Density-matrix bounds for H₂BSiH₂ as it twists about B–Si, (3e, 4o)

The model geometry is planar C2v, with these bond lengths in Å: B–Si 1.93; B–H1, B–H2 1.20; Si–H3, Si–H4 1.49. Angles: H1–B–Si 120°, H3–Si–B 125°. From there the two halves turn rigidly about B–Si, until the dihedral H1–B–Si–H3 is θ = 180°, 160°, 140°, 125°, 110°, 100° and 90°. At each point H is the Coulomb Hamiltonian of 3 electrons in the 4 natural orbitals of a ²B CASSCF/def2-SVP solution, with 10 inner orbitals (6 a, 4 b) kept full. This finite model is defined by its integrals in double precision, and its lower bounds say nothing about the continuum.

Orbitals at 180° (C2 labels; main atomic weights):
1 (a): σ(B–Si); Si 3p 35%, B 2p 33%, B 2s 15%
2 (b): π(B–Si); Si 3p 76%, B 2p 23%
3 (a): σ*(B–Si); Si 3s 28%, B 2p 21%, B 2s 14%, non-valence 19%
4 (b): π*(B–Si); B 2p 48%, Si 3p 17%, non-valence 35%

E(θ) is H's lowest doublet eigenvalue, in millihartree (mEh) from −315.761 hartree. The correlation energy will mean its depth below Φ, the high-spin determinant of these orbitals with most weight in that state. How do the lower bounds hold up along this path, and what do they prove about its shape?

Energy bounds are rounded outwards (lower ones down, upper ones up). The gaps and percentages that follow come from the printed numbers, and are rounded up where marked ≤.

⟨H⟩ is linear in the one- and two-electron density matrices (the moments), so its minimum under conditions that every state obeys is a lower bound, here certified in interval arithmetic. The minimizing moments are called the optimum. With annihilators a, occupations n = a†a and their total N, ⟨B†B⟩ ≥ 0 for any linear combination B of monomials aa (D), a†a† (Q) or a†a (G). For aaa (T1) or a†aa (T2), the three-electron terms cancel in ⟨B†B + BB†⟩ ≥ 0. With S_z = S = 1/2, the sum rules are ⟨X(N↑ − 2)⟩ = ⟨X(N↓ − 1)⟩ = ⟨XS₊⟩ = 0 for X = 1 or a†a.

Full CI gives the trial state Ψ (²B), which is numerically exact, so the gaps below are the lower bounds' own slack.
θ | natural occupations | weight of Φ | correlation energy | E ≤
180° | 1.97 1.00 0.02 0.01 | 0.98 | 19.5 | −19.615
160° | 1.97 1.00 0.02 0.01 | 0.98 | 19.5 | −17.313
140° | 1.97 1.00 0.02 0.01 | 0.98 | 19.4 | −10.530
125° | 1.97 1.00 0.02 0.01 | 0.98 | 19.3 | −2.997
110° | 1.97 1.00 0.02 0.02 | 0.98 | 19.4 | 5.135
100° | 1.97 1.00 0.02 0.02 | 0.98 | 19.4 | 9.341
90° | 1.97 1.00 0.02 0.02 | 0.98 | 19.3 | 10.976

Lower bounds, with each gap as a share of the correlation energy:
θ | DQ | DQG | DQG+T1 | DQG+T1+T2
180° | −36.97 (89%) | −19.723 (0.55%) | −19.616 (≤ 0.0052%) | −19.616 (≤ 0.0052%)
160° | −34.44 (88%) | −17.416 (0.53%) | −17.314 (≤ 0.0052%) | −17.314 (≤ 0.0052%)
140° | −26.61 (83%) | −10.615 (0.44%) | −10.531 (≤ 0.0052%) | −10.531 (≤ 0.0052%)
125° | −16.39 (69%) | −3.048 (0.26%) | −2.998 (≤ 0.0052%) | −2.998 (≤ 0.0052%)
110° | −2.83 (41%) | 5.122 (0.067%) | 5.134 (≤ 0.0052%) | 5.134 (≤ 0.0052%)
100° | 5.18 (21%) | 9.339 (≤ 0.011%) | 9.340 (≤ 0.0052%) | 9.340 (≤ 0.0052%)
90° | 9.453 (7.9%) | 10.975 (≤ 0.0052%) | 10.975 (≤ 0.0052%) | 10.975 (≤ 0.0052%)
mean seconds | 0.01 | 0.03 | 0.04 | 0.09

Next is the DQG optimum, uncertified. An eigenvalue is the least value of a condition's mean square over B with coefficients of norm 1 (– if above −10⁻⁵). Points where its gap is at most 0.002 mEh are left out.
θ | DQG gap | largest difference from Ψ's occupations | T1 eigenvalue | T2 eigenvalue | gap closed by T1
180° | 0.108 | 0.0004 | −0.00026 | −0.00032 | 99.1%
160° | 0.103 | 0.0004 | −0.00024 | −0.00029 | 99.0%
140° | 0.085 | 0.0003 | −0.00020 | −0.00023 | 99%
125° | 0.051 | 0.0002 | −0.00014 | −0.00017 | 98%
110° | 0.013 | 0.0001 | −0.00006 | −0.00007 | 92%

At 180°, where the DQG gap is largest in mEh, Ψ has the leading weights |2100⟩ 0.982, |0120⟩ 0.0067, |1011⟩ 0.0053 (digits are occupations of that point's natural orbitals, in order). The DQG optimum violates T1, for example on orbitals 1 [σ(B–Si)], 2 [π(B–Si)], 3 [σ*(B–Si)] and 4 [π*(B–Si)]. Take B₁ = a₄↑a₃↑a₂↓ and B₂ = a₄↑a₂↑a₁↓ (braces are anticommutators).
rounded mean of | Ψ | DQG
{B₁†, B₁} = n₂↓n₃↑n₄↑ + (1−n₂↓)(1−n₃↑)(1−n₄↑) = 1 − n₂↓ − n₃↑ − n₄↑ + n₂↓n₃↑ + n₂↓n₄↑ + n₃↑n₄↑ | 0.98277 | 0.98262
{B₂†, B₂} = n₁↓n₂↑n₄↑ + (1−n₁↓)(1−n₂↑)(1−n₄↑) | 0.00147 | 0.00136
{B₁†, B₂} = [n₄↑ + (1−n₄↑)]a†₂↓a†₃↑a₂↑a₁↓ = a†₂↓a†₃↑a₂↑a₁↓ | 0.03774 | 0.03777
In the last column the cross term's size exceeds the Cauchy–Schwarz limit √(0.98262×0.00136) = 0.03656. For B = B₁ − 23B₂, ⟨B†B + BB†⟩ = 0.98262 + 529×0.00136 − 46×0.03777 = −0.03536, against 0.02436 in Ψ. Alone, this 2×2 block gives E ≥ −19.719, closing 3.7% of the gap.

One point's lower bound and another's upper bound enclose E(90°) − E(180°), which the trial energies put at 30.591.
conditions | at least | at most | width over that
DQG | 10.975 − (−19.615) = 30.59 | 10.976 − (−19.723) = 30.699 | 0.36%
DQG+T1 | 10.975 − (−19.615) = 30.59 | 10.976 − (−19.616) = 30.592 | 0.0065%
DQG+T1+T2 | 10.975 − (−19.615) = 30.59 | 10.976 − (−19.616) = 30.592 | 0.0065%
DQG proves that 180° is the lowest of these points in this orbital space, whereas DQ cannot rule out 160° or 140°.